Lattice gas on the oblique lattice, with a hard core, V₄, V₅ and V₅′

The infinite oblique lattice consists of the integer points (x, y), with metric R² = 3x² + 2xy + 4y². Each site has an occupation n = 0 or 1, and H = Σ V nᵢnⱼ, counting each pair once, with couplings labelled by symmetry class. No two particles may form a pair of class 1, 2 or 3.

class | R² | example | pairs per site
1 | 3 | (0,0) to (1,0) | 1
2 | 4 | (0,0) to (0,1) | 1
3 | 5 | (1,0) to (0,1) | 1
4 | 9 | (0,0) to (1,1) | 1
5 | 12 | (2,0) to (0,1), no site at its midpoint | 1
5′ | 12 | (0,0) to (2,0), a site at its midpoint | 1

Bound the least energy per site E₀ at each density θ from 0 to close packing, for (V₄, V₅, V₅′) = (3, −3, −1), (6, 5, −5), (5, 3, 2) and (8, 5, 8).

With spatial averages θ = ⟨n⟩ and P = ⟨nᵢnⱼ⟩, the energy per site is E = V₄P₄ + V₅P₅ + V₅′P₅′. An inequality that holds in every state of a small cluster can be averaged over all the cluster's symmetry images. That makes it a linear constraint on these moments in any configuration, periodic or not. Below, a, b, c, … are the values on a cluster's sites, in order, and brackets give the classes of their pairs. Coexisting domains of two structures attain the chord between their points (θ, E). Kanamori's method proves a chord to be E₀ by writing E minus the chord as a sum of nonnegative terms.

For (3, −3, −1), E = 3P₄ − 3P₅ − P₅′. A search of periodic cells suggests these structures, with moments (θ, P₄, P₅, P₅′):
I: the empty lattice; (0, 0, 0, 0); E = 0
II: particles only where x + 2y ≡ 0 mod 4 (4-site cell); (1/4, 0, 1/4, 0); E = −3/4
III: particles only where x − y ≡ 0 mod 3 (3-site cell); (1/3, 1/3, 1/3, 0); E = 0

On the triangle a (0,0), b (2,0), c (0,1) [ac excluded; bc in class 5; ab in 5′], the integer N = a−b+c has ⟨N⟩ = θ and ⟨N²⟩ = 3θ − 2P₅ − 2P₅′, so N(N−1) ≥ 0 gives L₁ = θ − P₅ − P₅′ ≥ 0.
Chord I–II is exact, as E + 3θ = 3L₁ + 3P₄ + 2P₅′ ≥ 0.
On the parallelogram a (0,0), b (1,0), c (0,1), d (1,1) [ab, ac, bc, bd, cd excluded; ad in 4], N = a+b+c+d has ⟨N⟩ = 4θ and ⟨N²⟩ = 4θ + 2P₄, so (N−1)(N−2) ≥ 0 gives L₂ = 1 − 4θ + P₄ ≥ 0.
Chord II–III is exact, as E − (9θ − 3) = 3L₁ + 3L₂ + 2P₅′ ≥ 0.
On (0,0), (1,1) [in class 4], L₃ = ⟨b(1−a)⟩ = θ − P₄ ≥ 0.
Also 1/3 − θ = (1/3)L₂ + (1/3)L₃, so III is close-packed.

So at chemical potential μ the ground state has θ = 1/4 for −3 < μ < 9. A linear program at fixed θ also bounds E₀, starting from the range that the one-site moment leaves each term alone (Fréchet's inequalities). The table gives its bound at the θ of II and III as larger clusters are admitted, and the worst gap there, relative to |E| = 3/4 of II.

θ | 1/4 | 1/3 | gap
each term alone (Fréchet) | −1 | −4/3 | 178%
plus L on ≤ 3 sites | −3/4 | −1 | 133%
plus L on ≤ 4 sites | −3/4 | 0 | 0

For (6, 5, −5), E = 6P₄ + 5P₅ − 5P₅′. The candidates are:
I: θ = 0, E = 0
IV: particles only where 2x + y ≡ 0 mod 4 (4-site cell); (1/4, 0, 0, 1/4); E = −5/4
III: θ = 1/3, E = 11/3

Chord I–IV is exact, as E + 5θ = 5L₁ + 6P₄ + 10P₅ ≥ 0.
On the parallelogram a (0,0), b (1,0), c (−1,1), d (0,1) [ab, ac, ad, bd, cd excluded; bc in 5], N = a+b+c+d has ⟨N⟩ = 4θ and ⟨N²⟩ = 4θ + 2P₅, so (N−1)(N−2) ≥ 0 gives L₄ = 1 − 4θ + P₅ ≥ 0.
Chord IV–III is exact, as E − (59θ − 16) = 5L₁ + 6L₂ + 10L₄ ≥ 0.
So θ = 1/4 for −5 < μ < 59. At θ = 1/3 the linear program's bound, with Fréchet's inequalities always kept, drops from 11/3 to 2 without L₁, 5/3 without L₂ and 1/3 without L₄. No other single L matters there.

For (5, 3, 2), E = 5P₄ + 3P₅ + 2P₅′. The candidates are:
I: θ = 0, E = 0
V: particles only where 2x + y ≡ 0 mod 5 (5-site cell); (1/5, 0, 0, 0); E = 0
IV: θ = 1/4, E = 1/2
III: θ = 1/3, E = 8/3

Chord I–V is exact, as E = 5P₄ + 3P₅ + 2P₅′ ≥ 0.
On a (0,0), b (1,0), c (2,0), d (0,1), e (1,1) [ab, ad, bc, bd, be, ce, de excluded; ae in 4; cd in 5; ac in 5′], N = a+b+c+d+e has ⟨N⟩ = 5θ and ⟨N²⟩ = 5θ + 2P₄ + 2P₅ + 2P₅′, so (N−1)(N−2) ≥ 0 gives L₅ = 1 − 5θ + P₄ + P₅ + P₅′ ≥ 0.
Chord V–IV is exact, as E − (10θ − 2) = 2L₅ + 3P₄ + P₅ ≥ 0.
Chord IV–III is exact, as E − (26θ − 6) = 3L₂ + L₄ + 2L₅ ≥ 0.
So θ = 1/5 for 0 < μ < 10 and θ = 1/4 for 10 < μ < 26. At θ = 1/3 the linear program's bound drops from 8/3 to 7/3 without L₄. No other single L matters there.

For (8, 5, 8), E = 8P₄ + 5P₅ + 8P₅′. The candidates are:
I: θ = 0, E = 0
V: θ = 1/5, E = 0
II: θ = 1/4, E = 5/4
III: θ = 1/3, E = 13/3

Chord I–V is exact, as E = 8P₄ + 5P₅ + 8P₅′ ≥ 0.
Chord V–II is exact, as E − (25θ − 5) = 5L₅ + 3P₄ + 3P₅′ ≥ 0.
Chord II–III is exact, as E − (37θ − 8) = 3L₂ + 5L₅ + 3P₅′ ≥ 0.
So θ = 1/5 for 0 < μ < 25 and θ = 1/4 for 25 < μ < 37.

The searches whose results were kept took 0.02 s, with candidate clusters and inequalities already listed.